Raising a lower bound a few operators at a time: 8 electrons in 6 orbitals of methylhydrazine with its N2–H7 bond stretched to 1.15 Å

Methylhydrazine (CH₆N₂, SMILES CNN, with its heavy atoms numbered from the left), with its N2–H7 bond stretched from 1.02 to 1.15 Å. Bond lengths in Å: C–N2 1.45. We keep 8 electrons in 6 atom-centred combinations of RHF/cc-pVDZ orbitals, and freeze the other 18. They are 1 = sp(C→N2), 2 = sp(N2→C), 3 = sp(N2), 4 = sp(N2→H7), 5 = s(H7), 6 = sp(N3).

Let a_p and b_p remove an up and a down electron from orbital p, and E_pq = a_p†a_q + b_p†b_q. Then H = Σ h_pq E_pq + ½ Σ (pq|rs) (E_pq E_rs − δ_qr E_ps) is defined by these rounded integrals, with h_pq = h_qp and (pq|rs) = (qp|rs) = (rs|pq). Any others are set to zero. That can drop small repulsion integrals, apart from their mean field, which we add to h. With that and the rounding, this H is only a model of the active space. Energies are in millihartree.
h11 = −2809, h22 = −4164, h33 = −3825, h44 = −4148, h55 = −2765, h66 = −2900, h12 = −480, h13 = −104, h14 = −107, h15 = −53, h16 = −12, h23 = −88, h24 = −114, h25 = −88, h26 = 47, h34 = −104, h35 = −82, h36 = −17, h45 = −313, h46 = −21, h56 = −5
(11|11) = 770, (11|22) = 524, (11|33) = 374, (11|44) = 391, (11|55) = 264, (11|66) = 219, (22|22) = 956, (22|33) = 654, (22|44) = 737, (22|55) = 374, (22|66) = 302, (33|33) = 738, (33|44) = 648, (33|55) = 359, (33|66) = 299, (44|44) = 914, (44|55) = 491, (44|66) = 313, (55|55) = 759, (55|66) = 243, (66|66) = 734
(12|12) = 17, (13|13) = 9, (14|14) = 5, (23|23) = 58, (24|24) = 70, (25|25) = 5, (34|34) = 59, (35|35) = 7, (45|45) = 16
(11|12) = 25, (11|13) = −28, (11|14) = −18, (11|15) = −11, (11|23) = 20, (11|24) = 15, (11|25) = 13, (11|26) = 7, (11|34) = −19, (22|12) = 19, (22|14) = 5, (22|23) = 33, (22|24) = 21, (22|25) = 23, (22|26) = 16, (22|34) = −24, (22|35) = 14, (22|45) = −27, (22|46) = −5, (33|12) = −7, (33|13) = 24, (33|14) = 13, (33|23) = 35, (33|24) = −28, (33|25) = 16, (33|26) = 7, (33|34) = 31, (33|35) = 20, (33|45) = −19, (33|46) = −7, (44|12) = −10, (44|13) = 14, (44|14) = 23, (44|23) = −19, (44|24) = 33, (44|25) = 9, (44|26) = 7, (44|34) = 39, (44|46) = −15, (55|14) = 15, (55|23) = −17, (55|24) = 22, (55|25) = −12, (55|34) = 25, (55|35) = −23, (55|45) = 26, (55|46) = −6, (55|56) = −5, (66|13) = 5, (66|14) = 6, (66|23) = −15, (66|24) = −15, (66|34) = −6
(12|24) = 5, (12|34) = −7, (13|24) = −8, (13|34) = 7, (14|23) = −6, (14|34) = 6, (23|24) = −13, (23|25) = 5, (23|34) = −8, (23|35) = 6, (23|45) = −7, (24|25) = −7, (24|35) = −8, (24|45) = 7, (25|34) = −6

E₀ is the lowest energy of this finite-basis H for 8 electrons with total spin 0. ⟨H⟩ is linear in the moments γ_pq = ⟨E_pq⟩ and Γ(pq|rs) = ⟨E_pq E_rs⟩ − δ_qr γ_ps, the spin-free one- and two-electron reduced density matrices (RDMs). As H is real, we can take the state to be real, with γ_pq = γ_qp and Γ(pq|rs) = Γ(rs|pq) = Γ(qp|sr). Minimizing ⟨H⟩ over all values of the moments that meet a chosen set of necessary conditions is a semidefinite program, and gives a lower bound (the variational 2-RDM method, or bootstrap).

Our operators are the excitations E_pq, the triplet excitations M_pq = √6 b_p†a_q, the singlet pairs S_pq = b_q a_p + b_p a_q, the triplet pairs T_pq = √6 a_q a_p, the hole pairs S† and T†, and c_p = √2 a_p and c†. The square roots only clear fractions. Averaging a state over all directions of its spin leaves γ and Γ unchanged, so we always do so, for trial states too. Then γ and Γ determine the averages of our operators' products. Normal ordering gives
⟨E_pq†E_rs⟩ = δ_pr γ_qs + Γ(qp|rs)
⟨M_pq†M_rs⟩ = 3δ_pr γ_qs − Γ(qp|rs) − 2Γ(qs|rp)
⟨S_pq†S_rs⟩ = Γ(pr|qs) + Γ(ps|qr)
⟨T_pq†T_rs⟩ = Γ(pr|qs) − Γ(ps|qr)
For holes, add 2δ_pq w_rs + 2δ_rs w_pq − δ_ps w_rq − δ_rq w_ps to each Γ(pq|rs), where w = δ − γ.

The N-representability conditions that we impose are:
- Sum rules, two for the number of electrons and one for the total spin: Σ γ_pp = 8, Σ_r Γ(pq|rr) = 7γ_pq and Σ_r Γ(pr|rq) = −2γ_pq.
- Box bounds: 0 ≤ γ_pp ≤ 2, 0 ≤ Γ(pp|qq) ≤ 4, and any other γ is within ±1 and Γ within ±2.
- ⟨A†A⟩ ≥ 0 for each single operator A above.
- The square O†O has ⟨O†O⟩ ≥ 0 for every real combination O of the operators in a chosen basis, so that their moment matrix ⟨A†B⟩ is positive semidefinite. It has a block for each type of operator, and the constant 1 counts as type E. Complete blocks give the P (S, T), Q (S†, T†) and G (E, M) conditions.

This H is small enough to diagonalize, so we do that first. To make a trial state, we take the main kets of the exact lowest state, and optimize and round their amplitudes. This trial state, which we don't normalize, gives an upper bound. In its kets, pq creates the singlet pair a_p†b_q† + a_q†b_p†, and pp creates a_p†b_p†.
ψ = 50|12 33 45 66⟩ + 49|12 33 44 66⟩ + 49|22 33 45 66⟩ + 44|22 33 44 66⟩ + 39|11 33 44 66⟩ + 35|11 33 45 66⟩ + 34|22 33 55 66⟩ + 30|12 33 55 66⟩ + 19|11 33 55 66⟩ + 6|16 22 33 45⟩ + 5|16 22 33 44⟩ − 4|11 26 33 44⟩ − 4|11 26 33 45⟩ − 4|12 33 44 56⟩ + 4|16 22 33 55⟩ − 3|11 26 33 55⟩ − 3|11 33 44 56⟩ − 3|15 33 44 66⟩ − 3|22 33 44 56⟩ − 3|25 33 44 66⟩ − 2|11 22 44 66⟩ + 2|12 33 46 55⟩ − 2|14 22 33 66⟩ − 2|15 22 33 66⟩ + 2|15 24 33 66⟩ + 2|22 33 46 55⟩ − 2|22 44 55 66⟩ − 2|33 44 55 66⟩ − |11 22 45 66⟩ + |11 33 46 55⟩ − |11 34 55 66⟩ − |12 34 55 66⟩ − |12 44 55 66⟩
Its energy is U ≈ −17238.790, and its correlation energy, counted from the determinant of its most occupied natural orbitals, is 39. The orbitals hold 0.88, 1.13, 2.00, 1.18, 0.83 and 1.98 electrons. By the gap we mean U minus the lower bound, and by a gain or loss a rise or fall of the lower bound. We also solve with complete blocks beforehand, and use that bound and E₀ to judge our progress and decide when to stop.

We start from 93 operators, and add 8 by a quick search that, after each solve, takes the candidate with the highest estimated gain per operator. That gives this basis:
Complete blocks: c, c†
Block E: all but E13, E16, E23, E26, E31, E32, E34, E35, E43, E46, E53, E56, E61, E62, E64 and E65
Block M: all but M13, M16, M23, M26, M31, M46, M53, M56, M61, M62 and M64
Block S: all but S13, S16, S23, S26, S34, S35, S46 and S56
Block S†: all but S16†, S23†, S34†, S35† and S56†
Block T: T12, T14, T15, T24, T25, T36, T45
Block T†: T12†, T14†, T15†, T24†, T25†, T36†, T45†
The bound is then −17363.8.

At each step we look for single operators or small groups that would rule out the current minimizer, and shortlist them, mainly by cheap estimates that use ψ. We try each candidate by solving again, and keep the one that raises the bound most per operator. Those that we show or work through are picked afterwards: the winner, and a sample that favours large gains and violations. Choices are made before rounding, and ties or very near ties are broken arbitrarily. Gains, losses and computed bounds follow from the rounded gaps, so a very small gain or loss shows as zero. Moments, matrix entries, weights and other diagnostics are each rounded from unrounded values, so they can disagree in the last digits, or show as zero when small. Numbers are computed in floating point unless they are called proved. Proved bounds are rounded outwards, and the windows between them come from the printed numbers, as do percentages. By the minimizer we mean the optimal moments, taken near their analytic centre if they aren't unique.

The dual solution is a certificate: it writes ⟨H⟩ as the bound plus nonnegative terms, such as weighted squares. A term's slack is its value in ψ, so the slacks add up to the gap and show where the bound, or ψ, falls short. In a tight certificate, an operator's square can therefore have a large weight only if the operator nearly annihilates ψ. A certificate's split into squares isn't unique, so squares that we quote in different places can come from different splits.

Step 1. The gap is 125.0. We try 24 candidates, and show 8.
Terms with most slack, taking at most one from each block: 7.0(2 + Γ(25|56)) has 14; the square of M35 − 0.53 M41 + 0.41 M42 + 0.31 M32 + … with weight 35 has 13; 6.0(2 − Γ(12|43)) has 12.
(a) The minimizer has Γ(16|63) = 2 (0.00 in ψ; coefficient 0 in ⟨H⟩), γ11 = 0.88, γ66 = 1.95, Γ(11|33) = 1.71, Γ(13|31) = −0.79, Γ(13|66) = −0.62 and Γ(66|66) = 1.91. For O = M31 + M66,
⟨O†O⟩ = [3γ11 − 2Γ(11|33) − Γ(13|31)] + [3γ66 − 3Γ(66|66)] − 2[Γ(13|66) + 2Γ(16|63)] = 0.01 + 0.12 − 6.76 = −6.63, against 0.05 in ψ.
Adding M31 would constrain Γ(12|43), Γ(14|23), Γ(16|63), Γ(12|23) and Γ(15|53), whose box-bound terms have slack 12 + 8 + 6 + 4 + 4 = 34. It gains 43.4.
(b) The minimizer has Γ(16|63) = 2 (0.00 in ψ; coefficient 0 in ⟨H⟩) and Γ(14|23) = 2 (0.00 in ψ; coefficient −12 in ⟨H⟩, counting every term with this moment). For A = M66, B = M13 and C = M42,
⟨A†A⟩ = 3γ66 − 3Γ(66|66) = 0.14
⟨A†B⟩ = −Γ(13|66) − 2Γ(16|63) = −3.38, ⟨B†B⟩ = 3γ33 − 2Γ(11|33) − Γ(13|31) = 3.15
⟨A†C⟩ = −Γ(24|66) − 2Γ(26|64) = −0.06, ⟨B†C⟩ = −Γ(13|24) − 2Γ(14|23) = −3.04, ⟨C†C⟩ = 3γ22 − 2Γ(22|44) − Γ(24|42) = 1.61
So O = A + 0.9B + 0.6C has ⟨O†O⟩ = −6.2, against 3.3 in ψ.
Adding M13 would constrain Γ(12|43), Γ(14|23), Γ(16|63), Γ(12|23) and Γ(15|53), whose box-bound terms have slack 12 + 8 + 6 + 4 + 4 = 34. It gains 34.3.
Gains from other candidates: E26 → 22.8; E31 → 39.3; E34 → 36.8; E46 → 20.0; E61 → 26.7; T23 → 13.3.
We keep M31, which moves an electron from sp(C→N2) to sp(N2) and flips its spin. Since M31 puts an electron into the nearly full sp(N2), it nearly annihilates ψ, and its square averages to only 0.0019 there. The new certificate has M31 in the square of M31 − 0.36 M21 + 0.33 M41 + 0.33 M51 + …, with weight 32.

Step 2. The gap is 81.6. We try 24 candidates.
Slack in each block or other part of the certificate, leaving out any that rounds to zero: box bounds 36, single operators 1, E 4, M 23, S 2, S† 7, T† 1, c† 8.
The off-diagonal moments that lower the minimizer's energy most, relative to ψ, are Γ(22|46) = 2 (0.07 in ψ; coefficient −10 in ⟨H⟩), Γ(33|46) = 1.17 (0.12 in ψ; coefficient −14 in ⟨H⟩) and Γ(26|44) = −0.88 (−0.12 in ψ; coefficient 14 in ⟨H⟩).
As a check, we then solve for each operator not yet in block E, with these gains: E13 → 2.8; E16 → 12.4; E23 → 4.6; E26 → 22.9; E31 → 8.0; E32 → 12.7; E34 → 19.5; E35 → 15.7; E43 → 14.0; E46 → 20.1; E53 → 5.3; E56 → 15.9; E61 → 21.1; E62 → 23.6; E64 → 23.6; E65 → 15.3.
And for each not yet in block M: M13 → 5.4; M16 → 6.3; M23 → 5.7; M26 → 17.7; M46 → 4.7; M53 → 19.3; M56 → 7.4; M61 → 8.6; M62 → 25.8; M64 → 20.0.
And for each not yet in block S: S13 → 0.2; S16 → 0.0; S23 → 0.2; S26 → 2.9; S34 → 2.0; S35 → 0.8; S46 → 1.1; S56 → 3.4.
And for each not yet in block T†: T13† → 15.3; T16† → 19.9; T23† → 7.0; T26† → 6.8; T34† → 15.4; T35† → 17.6; T46† → 4.1; T56† → 18.0.
The best of these is also the best of our candidates. We keep M62, which moves an electron from sp(N2→C) to sp(N3) and flips its spin. To see why M62 and M22 go together, note that M62|16 22 33 45⟩ = M22|12 33 45 66⟩. These kets have amplitudes 6 and 50 in ψ, so they cancel in M62 − 0.12 M22. Its square averages to 0.0069 in ψ, against 0.030 for M62 alone. The new certificate has M62 in the square of M62 − 0.21 M22 + 0.18 M65 + 0.03 M42 + …, with weight 66, and its cross terms with M62 supply −8.0 of the coefficient −10 of Γ(22|46) in ⟨H⟩.

Step 3. The gap is 55.8. We try 24 candidates, and show 11.
Slack by part: box bounds 14, single operators 1, E 4, M 24, S 1, S† 6, T† 1, c† 5.
Terms with most slack: 6.0(2 − Γ(14|61)) has 12; the square of M35 + 0.36 M65 + 0.35 M55 + 0.31 M22 + … with weight 49 has 9; the square of c6† + 0.62 c3† + 0.45 c4† + 0.43 c1† + … with weight 173 has 3.0.
(a) The minimizer has Γ(35|55) = 0.12 (0.01 in ψ; coefficient −46 in ⟨H⟩) and γ55 = 0.90 (0.83 in ψ). For A = S35†, B = S44† and C = S55†,
⟨A†A⟩ = 2 − γ33 − γ55 + Γ(33|55) + Γ(35|53) = 0.01
⟨A†B⟩ = 2Γ(34|54) = −0.06, ⟨B†B⟩ = 4 − 4γ44 + 2Γ(44|44) = 0.47
⟨A†C⟩ = −2γ35 + 2Γ(35|55) = 0.24, ⟨B†C⟩ = 2Γ(45|45) = 0.67, ⟨C†C⟩ = 4 − 4γ55 + 2Γ(55|55) = 0.98
So O = A + 0.7B − 0.6C has ⟨O†O⟩ = −0.34, against 0.036 in ψ.
Adding S35† gains 13.1.
(b) The minimizer has Γ(14|61) = 2 (−0.03 in ψ; coefficient 0 in ⟨H⟩), γ11 = 0.89, Γ(14|41) = −0.48 and Γ(16|61) = −0.89. For O = E61 − 0.9 E41,
⟨O†O⟩ = [γ11 + Γ(16|61)] + 0.81[γ11 + Γ(14|41)] − 1.8Γ(14|61) = 0.00 + 0.33 − 3.60 = −3.27, against 0.37 in ψ.
Adding E61 gains 20.5.
(c) The minimizer has Γ(34|63) = −2 (−0.06 in ψ; coefficient 0 in ⟨H⟩), γ33 = 1.95, γ44 = 1.16, Γ(33|33) = 1.92, Γ(33|46) = 1.17, Γ(44|66) = 2.27 and Γ(46|64) = −1.11. For O = M33 − M64,
⟨O†O⟩ = [3γ33 − 3Γ(33|33)] + [3γ44 − 2Γ(44|66) − Γ(46|64)] + 2[Γ(33|46) + 2Γ(34|63)] = 0.09 + 0.05 − 5.66 = −5.52, against 0.03 in ψ.
Adding M64 gains 23.6.
Gains from other candidates: E34 → 21.0; M23 → 5.7; M53 → 19.4; T13† → 14.3; T16† → 15.2; T23† → 6.1; T34† → 18.0; T35† → 17.4.
We keep M64, which moves an electron from sp(N2→H7) to sp(N3) and flips its spin. Note that M64|16 22 33 45⟩ = M24|12 33 45 66⟩. These kets have amplitudes 6 and 50 in ψ, so they cancel in M64 − 0.12 M24. Its square averages to 0.010 in ψ, against 0.030 for M64 alone. The new certificate has M64 in the square of M64 − 0.32 M62 − 0.32 M35 − 0.19 M24 + …, with weight 61, and its cross terms with M64 supply −116 of the coefficient −228 of γ24 in ⟨H⟩.

Step 4. The gap is 32.2. We try 30 candidates.
Off the diagonal, the energy is lowered most by γ13 = 0.05 (0.00 in ψ; coefficient −208 in ⟨H⟩), Γ(34|55) = −0.18 (−0.01 in ψ; coefficient 50 in ⟨H⟩), Γ(22|34) = 0.14 (0.00 in ψ; coefficient −48 in ⟨H⟩) and Γ(23|44) = 0.15 (0.00 in ψ; coefficient −38 in ⟨H⟩).
As a check, we then solve for each operator not yet in block E, with these gains: E13 → 4.0; E16 → 0.1; E23 → 5.6; E26 → 1.7; E31 → 9.5; E32 → 12.0; E34 → 13.3; E35 → 11.6; E43 → 10.0; E46 → 0.3; E53 → 4.5; E56 → 0.3; E61 → 6.2; E62 → 1.0; E64 → 0.2; E65 → 0.2.
And for each not yet in block M: M13 → 5.7; M16 → 0.7; M23 → 5.9; M26 → 2.2; M46 → 1.4; M53 → 16.2; M56 → 1.7; M61 → 5.9.
And for each not yet in block S: S13 → 0.4; S16 → 0.0; S23 → 0.5; S26 → 0.1; S34 → 1.1; S35 → 0.8; S46 → 0.1; S56 → 0.0.
And for each not yet in block S†: S16† → 7.1; S23† → 16.8; S34† → 14.2; S35† → 11.0; S56† → 0.9.
And for each not yet in block T†: T13† → 14.0; T16† → 4.2; T23† → 5.8; T26† → 0.3; T34† → 12.9; T35† → 13.3; T46† → 1.2; T56† → 1.1.
The best of these is also the best of our candidates. We keep S23†, which puts a singlet pair into sp(N2→C) and sp(N2). Since S23† puts an electron into the nearly full sp(N2), it nearly annihilates ψ, and its square averages to only 0.0002 there. The new certificate has S23† in the square of S23† + 0.42 S22† + 0.33 S12† + 0.31 S33† + …, with weight 169, and its cross terms with S23† supply −110 of the coefficient −208 of γ13 in ⟨H⟩.

Step 5. The gap is 15.42. We try 30 candidates, and show 12.
Slack by part: E 2.8, M 7.3, S 0.7, S† 4.0, T† 0.4, c† 0.2.
Terms with most slack: the square of M31 + 0.62 M41 − 0.55 M21 − 0.52 M12 + … with weight 32 has 3.1; the square of S23† + 0.91 S13† − 0.56 S24† + 0.52 S15† + … with weight 56 has 2.0.
(a) The minimizer has Γ(24|43) = −0.111 (0.00 in ψ; coefficient 0 in ⟨H⟩), γ44 = 1.185, Γ(14|41) = −0.50, Γ(14|42) = −0.56, Γ(14|43) = 0.057, Γ(24|42) = −0.69 and Γ(34|43) = −1.173. For O = E34 + 0.7 E24 + 0.5 E14,
⟨O†O⟩ = [γ44 + Γ(34|43)] + 0.49[γ44 + Γ(24|42)] + 0.25[γ44 + Γ(14|41)] + 1.4Γ(24|43) + Γ(14|43) + 0.7Γ(14|42) = 0.012 + 0.243 + 0.171 − 0.155 + 0.057 − 0.392 = −0.064, against 0.018 in ψ.
Adding E34 gains 3.83.
(b) The minimizer has Γ(35|45) = 0.05 (0.01 in ψ; coefficient 0 in ⟨H⟩). For A = S34†, B = S44† and C = S55†,
⟨A†A⟩ = 2 − γ33 − γ44 + Γ(33|44) + Γ(34|43) = 0
⟨A†B⟩ = −2γ34 + 2Γ(34|44) = 0.001, ⟨B†B⟩ = 4 − 4γ44 + 2Γ(44|44) = 0.45
⟨A†C⟩ = 2Γ(35|45) = 0.11, ⟨B†C⟩ = 2Γ(45|45) = 0.69, ⟨C†C⟩ = 4 − 4γ55 + 2Γ(55|55) = 1.09
So O = A + 0.7B − 0.5C has ⟨O†O⟩ = −0.10, against 0.007 in ψ.
Adding S34† gains 3.08.
(c) The minimizer has γ35 = 0.022 (0.009 in ψ; coefficient −164 in ⟨H⟩) and Γ(33|33) = 1.974 (1.999 in ψ). For A = S35† and B = S33†,
⟨A†A⟩ = 2 − γ33 − γ55 + Γ(33|55) + Γ(35|53) = 0
⟨A†B⟩ = −2γ35 + 2Γ(33|35) = −0.015, ⟨B†B⟩ = 4 − 4γ33 + 2Γ(33|33) = 0.018
So O = A + 0.6B has ⟨O†O⟩ = −0.012, against 0.0009 in ψ.
Adding S35† gains 2.20.
Gains from other candidates: E32 → 1.52; E35 → 3.52; M53 → 3.45; M61 → 1.13; S16 and S26 → 0.42; S16† → 2.38; T13† → 1.46; T35† → 2.92; T56† → 0.85.
We keep E34, which moves an electron from sp(N2→H7) to sp(N2).

Step 6. The gap is 11.59. We try 28 candidates, and show 10.
(a) The minimizer has Γ(12|61) = 0.23 (0.16 in ψ; coefficient 0 in ⟨H⟩) and Γ(11|16) = 0.11 (0.05 in ψ; coefficient 0 in ⟨H⟩). For A = E61, B = E21, C = E11 and D = E66,
⟨A†A⟩ = γ11 + Γ(16|61) = 0.007
⟨A†B⟩ = Γ(12|61) = 0.227, ⟨B†B⟩ = γ11 + Γ(12|21) = 1.45
⟨A†C⟩ = Γ(11|16) = 0.113, ⟨B†C⟩ = Γ(11|12) = 0.41, ⟨C†C⟩ = γ11 + Γ(11|11) = 1.18
⟨A†D⟩ = γ16 + Γ(16|66) = 0.254, ⟨B†D⟩ = Γ(12|66) = 1.91, ⟨C†D⟩ = Γ(11|66) = 1.74, ⟨D†D⟩ = γ66 + Γ(66|66) = 3.93
So O = A − 0.5B − 0.4C + 0.3D has ⟨O†O⟩ = −0.080, against 0.026 in ψ.
Adding E61 gains 2.00.
(b) The minimizer has Γ(11|16) = 0.11 (0.05 in ψ; coefficient 0 in ⟨H⟩). For A = M61, B = M11 and C = M22,
⟨A†A⟩ = 3γ11 − 2Γ(11|66) − Γ(16|61) = 0.04
⟨A†B⟩ = −3Γ(11|16) = −0.34, ⟨B†B⟩ = 3γ11 − 3Γ(11|11) = 1.75
⟨A†C⟩ = −2Γ(12|26) − Γ(16|22) = 0.19, ⟨B†C⟩ = −Γ(11|22) − 2Γ(12|21) = −1.73, ⟨C†C⟩ = 3γ22 − 3Γ(22|22) = 1.74
So O = A + 0.7B + 0.6C has ⟨O†O⟩ = −0.18, against 0.032 in ψ.
Adding M61 gains 0.81.
Gains from other candidates: E23 → 1.09; M26 → 1.72; M56 → 0.93; S16 and S26 → 0.67; S16† → 1.60; T35, T46 and T56 → 0.00; T34† → 0.90; T56† → 1.15.
We keep E61, which moves an electron from sp(C→N2) to sp(N3). Note that E61|16 22 33 45⟩ = E21|12 33 45 66⟩. These kets have amplitudes 6 and 50 in ψ, so they cancel in E61 − 0.12 E21. Its square averages to 0.0026 in ψ, against 0.022 for E61 alone. The new certificate has E61 in the square of E61 + 0.22 E63 − 0.14 E21 + 0.09 E42 + …, with weight 79.

In tables, O combines the new operators, and perhaps some already in the basis, so that its square has a negative average at the minimizer.

Step 7. The gap is 9.59. We try 29 candidates, and show 6.
Terms with most slack: the square of M31 − 0.82 M12 − 0.51 M32 − 0.49 M21 + … with weight 23 has 1.6; the square of E11 + 0.49 E55 + 0.47 E66 − 2.57 + … with weight 110 has 1.2; the square of S23† + 0.58 S13† + 0.38 S33† + 0.22 S26† + … with weight 116 has 1.0.
Off the diagonal, the energy is lowered most by γ13 = 0.010 (0.000 in ψ; coefficient −208 in ⟨H⟩), Γ(23|44) = 0.05 (0.00 in ψ; coefficient −38 in ⟨H⟩) and γ24 = 0.038 (0.030 in ψ; coefficient −228 in ⟨H⟩).
add | O | ⟨O†O⟩ | in ψ | gain
E23 | E63 − 0.6 E55 + 0.5 E44 − 0.5 E45 + 0.4 E54 − 0.2 E23 | −0.024 | 0.015 | 1.40
E31 | E31 + 0.5 E44 − 0.4 E66 + 0.2 E54 | −0.019 | 0.025 | 1.24
M23 | M63 − 0.5 M31 − 0.2 M23 + 0.1 M43 | −0.028 | 0.020 | 0.97
M26 | M66 − 0.5 M14 + 0.5 M15 + 0.5 M21 + 0.4 M12 − 0.24 M26 | −0.031 | 0.057 | 0.43
S34† | S34† − 0.9 S23† + 0.1 S11† | −0.011 | 0.012 | 0.62
T34† | T34† + 0.6 T14† − 0.6 T25† | −0.070 | 0.024 | 0.57
We keep E23, which moves an electron from sp(N2) to sp(N2→C).

Step 8. The gap is 8.19. We try 30 candidates, and show 14.
(a) The minimizer has Γ(15|51) = −0.390 (−0.366 in ψ; coefficient 0 in ⟨H⟩) and Γ(24|42) = −0.685 (−0.667 in ψ; coefficient 70 in ⟨H⟩). For A = E51, B = E42, C = E52 and D = E46,
⟨A†A⟩ = γ11 + Γ(15|51) = 0.4952
⟨A†B⟩ = Γ(15|42) = −0.4630, ⟨B†B⟩ = γ22 + Γ(24|42) = 0.4436
⟨A†C⟩ = γ12 + Γ(15|52) = 0.5604, ⟨B†C⟩ = Γ(24|52) = −0.527, ⟨C†C⟩ = γ22 + Γ(25|52) = 0.677
⟨A†D⟩ = Γ(15|46) = −0.069, ⟨B†D⟩ = γ26 + Γ(24|46) = −0.039, ⟨C†D⟩ = Γ(25|46) = 0.059, ⟨D†D⟩ = γ66 + Γ(46|64) = 0.82
So O = A + 0.7B − 0.3C + 0.14D has ⟨O†O⟩ = −0.0055, against 0.013 in ψ.
Adding E46 gains 0.85.
(b) The minimizer has Γ(35|66) = 0.043 (0.018 in ψ; coefficient 0 in ⟨H⟩) and γ55 = 0.839 (0.829 in ψ). For A = T56†, B = T36† and C = T25†,
⟨A†A⟩ = 6 − 3γ55 − 3γ66 + Γ(55|66) − Γ(56|65) = 0.017
⟨A†B⟩ = −3γ35 + Γ(35|66) − Γ(36|65) = 0.027, ⟨B†B⟩ = 6 − 3γ33 − 3γ66 + Γ(33|66) − Γ(36|63) = 0.01
⟨A†C⟩ = 3γ26 + Γ(25|56) − Γ(26|55) = −0.22, ⟨B†C⟩ = Γ(23|56) − Γ(26|53) = −0.01, ⟨C†C⟩ = 6 − 3γ22 − 3γ55 + Γ(22|55) − Γ(25|52) = 1.54
So O = A − 0.6B + 0.1C has ⟨O†O⟩ = −0.039, against 0.0005 in ψ.
Adding T56† gains 0.28.
Gains from other candidates: E13 → 0.46; E16 → 0.69; E31 → 0.77; E53 → 0.71; E56 → 0.78; M13 → 0.65; M16 and M56 → 0.65; M23 → 0.69; S16† → 0.21; T13† → 0.48; T23† → 0.47; T34† → 0.36.
We keep E46, which moves an electron from sp(N3) to sp(N2→H7).

Step 9. The gap is 7.34. We try 29 candidates, and show 13.
(a) The minimizer has Γ(22|35) = −0.025 (0.007 in ψ; coefficient 28 in ⟨H⟩) and Γ(22|33) = 2.244 (2.260 in ψ). For A = T23†, B = T14† and C = T25†,
⟨A†A⟩ = 6 − 3γ22 − 3γ33 + Γ(22|33) − Γ(23|32) = 0.003
⟨A†B⟩ = Γ(12|43) − Γ(13|42) = −0.017, ⟨B†B⟩ = 6 − 3γ11 − 3γ44 + Γ(11|44) − Γ(14|41) = 1.40
⟨A†C⟩ = −3γ35 + Γ(22|35) − Γ(23|52) = −0.074, ⟨B†C⟩ = Γ(12|45) − Γ(15|42) = 1.446, ⟨C†C⟩ = 6 − 3γ22 − 3γ55 + Γ(22|55) − Γ(25|52) = 1.54
So O = A − 0.6B + 0.6C has ⟨O†O⟩ = −0.048, against 0.020 in ψ.
Adding T23† gains 0.40.
(b) The minimizer has Γ(13|42) = −0.004 (0.004 in ψ; coefficient −16 in ⟨H⟩) and Γ(13|52) = −0.020 (−0.007 in ψ; coefficient 0 in ⟨H⟩). For A = E31, B = E42, C = E51 and D = E52,
⟨A†A⟩ = γ11 + Γ(13|31) = 0.0060
⟨A†B⟩ = Γ(13|42) = −0.0037, ⟨B†B⟩ = γ22 + Γ(24|42) = 0.447
⟨A†C⟩ = Γ(13|51) = −0.0120, ⟨B†C⟩ = Γ(15|42) = −0.464, ⟨C†C⟩ = γ11 + Γ(15|51) = 0.498
⟨A†D⟩ = Γ(13|52) = −0.020, ⟨B†D⟩ = Γ(24|52) = −0.530, ⟨C†D⟩ = γ12 + Γ(15|52) = 0.559, ⟨D†D⟩ = γ22 + Γ(25|52) = 0.676
So O = A + 0.7B + 0.4C + 0.3D has ⟨O†O⟩ = −0.010, against 0.013 in ψ.
Adding E31 gains 0.79.
Gains from other candidates: E13 → 0.39; E35 → 0.59; E53 → 0.68; E56 → 0.19; E65 → 0.29; M13 → 0.57; M23 → 0.62; M61 → 0.30; S16† and S56† → 0.70; T13† → 0.47; T56† → 0.35.
We keep E31, which moves an electron from sp(C→N2) to sp(N2).

Step 10. The gap is 6.55. We try 30 candidates, and show 10.
Slack by part: E 2.5, M 1.6, S 0.3, S† 1.6, T† 0.6.
Terms with most slack: the square of S33† + 0.93 S23† + 0.45 S13† + 0.16 S46† + … with weight 89 has 1.0; the square of E11 + 0.7 E21 − 0.55 E12 − 0.52 E22 + … with weight 184 has 0.8.
(a) The minimizer has Γ(23|36) = 0.1116 (0.101 in ψ; coefficient 0 in ⟨H⟩), γ33 = 1.9933, Γ(23|32) = −1.12, Γ(23|35) = 0.01, Γ(35|53) = −0.83, Γ(35|63) = 0.068 and Γ(36|63) = −1.9770. For O = E63 − 0.13 E23 − 0.06 E53,
⟨O†O⟩ = [γ33 + Γ(36|63)] + 0.0169[γ33 + Γ(23|32)] + 0.0036[γ33 + Γ(35|53)] − 0.26Γ(23|36) − 0.12Γ(35|63) + 0.0156Γ(23|35) = 0.01630 + 0.01476 + 0.00419 − 0.02902 − 0.00816 + 0.00016 = −0.00177, against 0.00085 in ψ.
Adding E53 gains 0.63.
(b) The minimizer has Γ(12|66) = 1.913 (1.928 in ψ; coefficient 0 in ⟨H⟩) and Γ(15|46) = −0.044 (−0.052 in ψ; coefficient 0 in ⟨H⟩). For A = M61, B = M45, C = M62 and D = M55,
⟨A†A⟩ = 3γ11 − 2Γ(11|66) − Γ(16|61) = 0.020
⟨A†B⟩ = −2Γ(15|46) − Γ(16|45) = −0.032, ⟨B†B⟩ = 3γ55 − 2Γ(44|55) − Γ(45|54) = 0.705
⟨A†C⟩ = 3γ12 − 2Γ(12|66) − Γ(16|62) = 0.029, ⟨B†C⟩ = −2Γ(25|46) − Γ(26|45) = −0.004, ⟨C†C⟩ = 3γ22 − 2Γ(22|66) − Γ(26|62) = 0.033
⟨A†D⟩ = −2Γ(15|56) − Γ(16|55) = 0.008, ⟨B†D⟩ = −3Γ(45|55) = −1.114, ⟨C†D⟩ = −2Γ(25|56) − Γ(26|55) = −0.007, ⟨D†D⟩ = 3γ55 − 3Γ(55|55) = 1.79
So O = A + 0.7B − 0.5C + 0.4D has ⟨O†O⟩ = −0.026, against 0.0067 in ψ.
Adding M61 gains 0.34.
Gains from other candidates: E13 → 0.21; E16 → 0.52; M23 → 0.46; M53 → 0.31; S34† → 0.43; S56† → 0.19; T26† → 0.06; T56† → 0.36.
We keep E53, which moves an electron from sp(N2) to s(H7).

Step 11. The gap is 5.92. We try 29 candidates, and show 10.
(a) The minimizer has Γ(35|66) = 0.038 (0.018 in ψ; coefficient 0 in ⟨H⟩) and Γ(36|65) = −0.024 (−0.009 in ψ; coefficient 0 in ⟨H⟩). For A = T56†, B = T36† and C = T25†,
⟨A†A⟩ = 6 − 3γ55 − 3γ66 + Γ(55|66) − Γ(56|65) = 0.020
⟨A†B⟩ = −3γ35 + Γ(35|66) − Γ(36|65) = 0.025, ⟨B†B⟩ = 6 − 3γ33 − 3γ66 + Γ(33|66) − Γ(36|63) = 0.003
⟨A†C⟩ = 3γ26 + Γ(25|56) − Γ(26|55) = −0.21, ⟨B†C⟩ = Γ(23|56) − Γ(26|53) = 0.00, ⟨C†C⟩ = 6 − 3γ22 − 3γ55 + Γ(22|55) − Γ(25|52) = 1.53
So O = A − 0.8B + 0.1C has ⟨O†O⟩ = −0.045, against 0.0005 in ψ.
Adding T56† gains 0.37.
(b) The minimizer has Γ(22|22) = 0.553 (0.564 in ψ) and Γ(11|26) = −0.150 (−0.135 in ψ; coefficient 14 in ⟨H⟩). For A = E11, B = E22, C = E66 and D = E26,
⟨A†A⟩ = γ11 + Γ(11|11) = 1.1866
⟨A†B⟩ = Γ(11|22) = 0.5981, ⟨B†B⟩ = γ22 + Γ(22|22) = 1.6821
⟨A†C⟩ = Γ(11|66) = 1.7458, ⟨B†C⟩ = Γ(22|66) = 2.2318, ⟨C†C⟩ = γ66 + Γ(66|66) = 3.9428
⟨A†D⟩ = Γ(11|26) = −0.1501, ⟨B†D⟩ = γ26 + Γ(22|26) = −0.1808, ⟨C†D⟩ = Γ(26|66) = −0.1107, ⟨D†D⟩ = γ66 + Γ(26|62) = 0.872
So O = A + B − C + 0.25D has ⟨O†O⟩ = −0.0031, against 0.0084 in ψ.
Adding E26 gains 0.66.
Gains from other candidates: E13 → 0.16; E16 → 0.63; M16 and M46 → 0.35; M23 → 0.28; M61 → 0.27; S34† → 0.41; T16† → 0.07; T34† → 0.20.
We keep E26, which moves an electron from sp(N3) to sp(N2→C).

Step 12. The gap is 5.26. We try 28 candidates, and show 9.
Off the diagonal, the energy is lowered most by γ24 = 0.036 (0.030 in ψ; coefficient −228 in ⟨H⟩), γ34 = 0.001 (−0.005 in ψ; coefficient −208 in ⟨H⟩) and γ23 = 0.005 (0.000 in ψ; coefficient −176 in ⟨H⟩).
add | O | ⟨O†O⟩ | in ψ | gain
E35 | E35 + 0.5 E15 + 0.5 E24 + 0.3 E45 + 0.3 E55 − 0.26 E66 | −0.0073 | 0.0081 | 0.26
E62 | E62 − 0.5 E15 − 0.5 E24 + 0.1 E42 + 0.07 E12 + 0.04 E55 | −0.0058 | 0.0075 | 0.13
M61 | M61 + 0.5 M45 − 0.5 M62 + 0.4 M25 + 0.35 M15 + 0.3 M55 | −0.021 | 0.0085 | 0.15
S13 | S12 − 0.8 S11 − 0.45 S22 + 0.06 S13 + 0.05 S14 − 0.03 S33 | −0.0020 | 0.0060 | 0.10
S34† | S34† + 0.7 S45† + 0.42 S55† + 0.4 S44† | −0.0054 | 0.0010 | 0.26
S35† | S35† + 0.6 S45† + 0.6 S55† | −0.0054 | 0.0027 | 0.22
T16† | T45† − 0.7 T16† | −0.010 | 0.0029 | 0.06
T26† | T26† − T45† + 0.1 T24† | −0.015 | 0.0015 | 0.03
T56† | T12† − 0.7 T56† | −0.017 | 0.0070 | 0.15
We keep E35, which moves an electron from s(H7) to sp(N2).

Step 13. The gap is 5.00. We try 27 candidates, and show 7.
add | O | ⟨O†O⟩ | in ψ | gain
E43 | E63 − 0.7 E35 − 0.5 E34 + 0.26 E43 + 0.16 E53 − 0.12 E23 | −0.0012 | 0.0016 | 0.17
M13 | M63 + 0.6 M35 + 0.3 M25 + 0.27 M15 + 0.12 M13 + 0.1 M43 | −0.0058 | 0.0081 | 0.20
M61 | M61 + 0.6 M45 − 0.4 M44 + 0.1 M11 + 0.1 M41 | −0.014 | 0.0065 | 0.18
S34† | S34† + 0.5 S46† + 0.4 S14† + 0.4 S24† | −0.0049 | 0.0029 | 0.42
T16† | T45† − 0.8 T16† | −0.014 | 0.0035 | 0.11
T46† | T46† − 0.8 T12† − 0.15 T14† | −0.0048 | 0.0026 | 0.07
T56† | T12† − 0.6 T56† | −0.013 | 0.0056 | 0.09
We keep S34†, which puts a singlet pair into sp(N2) and sp(N2→H7). The new certificate has S34† in the square of S34† + 0.46 S45† + 0.41 S44† − 0.28 S23† + …, with weight 99, and its cross terms with S34† supply all of the coefficient −56 of Γ(24|33) in ⟨H⟩.

Step 14. The gap is 4.58. We try 27 candidates, and show 7.
Slack by part: E 1.97, M 0.80, S 0.18, S† 1.08, T† 0.55.
add | O | ⟨O†O⟩ | in ψ | gain
E62 | E31 − E62 − 0.3 E63 − 0.13 E11 − 0.1 E42 | −0.0025 | 0.0024 | 0.16
E64 | E64 − 0.7 E24 − 0.6 E15 − 0.1 E11 | −0.010 | 0.010 | 0.15
M53 | M33 + 0.5 M34 + 0.4 M35 + 0.22 M43 + 0.2 M53 | −0.0028 | 0.0038 | 0.15
M61 | M61 + 0.8 M45 + 0.5 M55 − 0.4 M62 | −0.021 | 0.0060 | 0.16
S56† | S56† − 0.5 S11† − 0.5 S12† − 0.2 S14† − 0.1 S55† | −0.0092 | 0.0047 | 0.18
T16† | T45† − 0.7 T16† | −0.0093 | 0.0029 | 0.08
T56† | T12† − 0.6 T56† | −0.010 | 0.0056 | 0.11
We keep S56†, which puts a singlet pair into s(H7) and sp(N3). Note that S56†|12 33 44 56⟩ = S45†|12 33 45 66⟩. These kets have amplitudes −4 and 50 in ψ, so they cancel in S56† + 0.08 S45†. Its square averages to 0.0067 in ψ, against 0.013 for S56† alone. The new certificate has S56† in the square of S56† + 0.33 S36† − 0.24 S13† + 0.14 S46† + …, with weight 63.

Step 15. The gap is 4.40. We try 29 candidates, and show 6.
add | O | ⟨O†O⟩ | in ψ | gain
M13, M23 | M33 + 0.5 M32 − 0.5 M35 + 0.27 M23 + 0.24 M13 | −0.0052 | 0.0060 | 0.37
S23 | S12 − 0.77 S11 − 0.46 S22 + 0.04 S14 + 0.04 S23 − 0.03 S33 | −0.0015 | 0.0040 | 0.07
S35† | S26† − 0.9 S35† − 0.15 S22† + 0.1 S24† | −0.0039 | 0.0015 | 0.16
T16† | T45† − 0.7 T16† | −0.0095 | 0.0029 | 0.08
T26† | T26† − T45† − 0.1 T25† | −0.014 | 0.0031 | 0.04
T35† | T35† + T45† + 0.25 T25† + 0.2 T15† | −0.0055 | 0.0028 | 0.07
We keep M13 and M23. The operator M13 + 1.1 M23 puts an electron into the bonding combination of sp(C→N2) and sp(N2→C), φ1 + 1.1φ2 (where φ_p is orbital p), which already holds 1.98 electrons. So its square averages to only 0.12 in ψ, against 3.4 for M13 alone.

With 16 operators added, the bound is −17242.82 and the gap is 4.03. We stop here, because little is left to gain in this way.

Gains from completing one block: E → 0.45; M → 0.23; S → 0.12; S† → 0.09; T → 0.00; T† → 0.40.
Completing every block, which gives all of P, Q and G, would leave a gap of 3.22. Adding the T1 and T2 conditions as well, ⟨O†O + OO†⟩ ≥ 0 for every cubic O, would leave 1.822.

To see which of the first 14 choices still matter, we take each out of the final basis in turn:
operators | gain when added | loss if removed now
M31 | 43.4 | 0.06
M62 | 25.8 | 0.47
M64 | 23.6 | 0.19
S23† | 16.8 | 0.64
E34 | 3.83 | 0.17
E61 | 2.00 | 0.12
E23 | 1.40 | 0.22
E46 | 0.85 | 0.29
E31 | 0.79 | 0.34
E53 | 0.63 | 0.25
E26 | 0.66 | 0.39
E35 | 0.26 | 0.15
S34† | 0.42 | 0.24
S56† | 0.18 | 0.12

The sum-of-squares certificate for the conditions that we chose, rounded to rational numbers and verified in exact arithmetic, proves E₀ ≥ −17242.82. These are some of its main squares:
weight | operator | slack
265 | E11 + 0.63 E21 − 0.48 E12 − 0.51 + … | 0.49
230 | E55 + 0.68 E45 − 0.41 E54 − 0.94 + … | 0.38
81 | E22 − 0.48 E44 − 0.48 E21 + 0.38 E12 + … | 0.16
71 | M22 + 0.75 M55 + 0.72 M66 + 0.66 M44 + … | 0.22
34 | M11 + 0.8 M55 + 0.62 M21 − 0.58 M12 + … | 0.24
28 | M45 − 0.83 M44 − 0.54 M54 + 0.35 M32 + … | 0.13

With the trial state, we have proved −17242.82 ≤ E₀ ≤ −17238.78, a window of 4.04, or 10% of ψ's correlation energy. Our earlier diagonalization gave E₀ ≈ −17240.61, so the lower bound is off by 2.21 and the upper by 1.83.